Shooting with a truncated series for a quartic-plus-sextic potential in three dimensions

(a) A particle in three dimensions has H = −∇² + V with V = r⁶/4 + r⁴ (ħ²/2m = 1). E₀ is its lowest energy with angular momentum ℓ = 2. Enclose E₀ with a few terms of a Taylor series.
(b) As in (a), with V = r⁶/4 + 2r⁴.
(c) As in (a), with V = r⁶/4 + 4r⁴.

(a) Writing ψ = r²Yf(r), with Y a spherical harmonic, makes f a radial function in 7 dimensions, with ∇²f = f″ + 6f′/r and weight r⁶.

Solve (H − E)Pφ = 0 by a series P = Σcₙrⁿ with c₀ = 1, and cut it off, leaving (H − E)Pφ = Rφ. If P > 0 and R ≥ 0, Barta's inequality gives E₀ ≥ E. If R ≤ 0 up to a first zero of P, then Pφ cut off there is a trial state, and E₀ ≤ E.

With E = 11 and φ = e^(−3r²/2), n(n + 5)cₙ = (6n − 2)cₙ₋₂ − 9cₙ₋₄ + cₙ₋₆ + (1/4)cₙ₋₈. So c₂ = 10/14 = 5/7 and c₄ = (110/7 − 9)/36 = 47/252. Stopping there,
  P = 47r⁴/252 + 5r²/7 + 1 > 0
  R = 47r¹⁰/1008 + 23r⁸/63 − 5r⁶/7 + 115r⁴/126 = (45/322)r⁴(r² − 23/9)² + 47r¹⁰/1008 + 653r⁸/2898 ≥ 0
so E₀ ≥ 11.

With E = 12 and φ = e^(−r²), n(n + 5)cₙ = (4n − 6)cₙ₋₂ − 4cₙ₋₄ + cₙ₋₆ + (1/4)cₙ₋₈. So c₂ = 2/14 = 1/7, c₄ = (10/7 − 4)/36 = −1/14, c₆ = (−9/7 − 4/7 + 1)/66 = −1/77 and c₈ = (−26/77 + 2/7 + 1/7 + 1/4)/104 = 15/4576. Stopping there,
  P = 15r⁸/4576 − r⁶/77 − r⁴/14 + r²/7 + 1 = (r² − 5)²(15r⁴/4576 + 317r²/16016 + 1/25) + 3643r⁴/800800 + 3847r²/80080 > 0
  R = 15r¹⁴/18304 + r¹²/32032 − 4r¹⁰/91 + 2045r⁸/16016 = r⁸(r² − 4)²(15r²/18304 + 1971/352352) + (25/25168)r⁸(r² − 31/5)² ≥ 0
so E₀ ≥ 12.

With E = 14 and φ = e^(−r²), n(n + 5)cₙ = (4n − 8)cₙ₋₂ − 4cₙ₋₄ + cₙ₋₆ + (1/4)cₙ₋₈. So c₂ = 0/14 = 0 and c₄ = (−4)/36 = −1/9. Stopping there,
  P(2) = 1 − 16/9 < 0
  −R = r¹⁰/36 + r⁸/9 − 25r⁶/36 + 7r⁴/9 = r⁴(r² − 2)²(r²/36 + 55/288) + (1/32)r⁴(r² − 2/3)² ≥ 0 up to r = 2
so E₀ ≤ 14.

So 12.00 ≤ E₀ ≤ 14.00, a gap of 16% of the height above the bottom of the well. Numerically (uncertified) E₀ ≈ 12.478. On the same scale the lower bounds 11.00 and 12.00 miss it by 12% and 3.8%, and the upper by 12%.

(b) With E = 13 and φ = e^(−7r²/4), n(n + 5)cₙ = (7n − 5/2)cₙ₋₂ − (49/4)cₙ₋₄ + 2cₙ₋₆ + (1/4)cₙ₋₈. So c₂ = (23/2)/14 = 23/28 and c₄ = (1173/56 − 49/4)/36 = 487/2016. Stopping there,
  P = 487r⁴/2016 + 23r²/28 + 1 > 0
  R = 487r¹⁰/8064 + 347r⁸/504 − 8599r⁶/8064 + 5965r⁴/4032 = r⁴(r² − 3/2)²(487r²/8064 + 5965/9072) + 15397r⁸/72576 + 10649r⁶/13824 ≥ 0
so E₀ ≥ 13.

With E = 15 and φ = e^(−3r²/2), n(n + 5)cₙ = (6n − 6)cₙ₋₂ − 9cₙ₋₄ + 2cₙ₋₆ + (1/4)cₙ₋₈. So c₂ = 6/14 = 3/7, c₄ = (54/7 − 9)/36 = −1/28 and c₆ = (−15/14 − 27/7 + 2)/66 = −41/924. Stopping there,
  P(2) = 1 + 12/7 − 4/7 − 656/231 < 0
  −R = 41r¹²/3696 + 361r¹⁰/3696 − 67r⁸/154 + 67r⁶/154 = r⁶(r² − 2)²(41r²/3696 + 361/3696) + (41/924)r⁶(r² − 1)² ≥ 0 up to r = 2
so E₀ ≤ 15.

So 13.00 ≤ E₀ ≤ 15.00, a gap of 14% of the height above the bottom of the well. Numerically (uncertified) E₀ ≈ 14.624. On the same scale the lower bound misses it by 11%, and the upper by 2.6%.

(c) With E = 16 and φ = e^(−2r²), n(n + 5)cₙ = (8n − 4)cₙ₋₂ − 16cₙ₋₄ + 4cₙ₋₆ + (1/4)cₙ₋₈. So c₂ = 12/14 = 6/7 and c₄ = (24 − 16)/36 = 2/9. Stopping there,
  P = 2r⁴/9 + 6r²/7 + 1 > 0
  R = r¹⁰/18 + 139r⁸/126 + 31r⁶/252 + 4r⁴/63 ≥ 0
so E₀ ≥ 16.

With E = 19 and φ = e^(−3r²/2), n(n + 5)cₙ = (6n − 10)cₙ₋₂ − 9cₙ₋₄ + 4cₙ₋₆ + (1/4)cₙ₋₈. So c₂ = 2/14 = 1/7 and c₄ = (2 − 9)/36 = −7/36. Stopping there,
  P(2) = 1 + 4/7 − 28/9 < 0
  −R = 7r¹⁰/144 + 187r⁸/252 − 18r⁶/7 + 295r⁴/126 = (1458/2065)r⁴(r² − 295/162)² + 7r¹⁰/144 + 2677r⁸/74340 ≥ 0 up to r = 2
so E₀ ≤ 19.

So 16.0 ≤ E₀ ≤ 19.0, a gap of 17% of the height above the bottom of the well. Numerically (uncertified) E₀ ≈ 17.74. On the same scale the lower bound misses it by 9.8%, and the upper by 7.1%.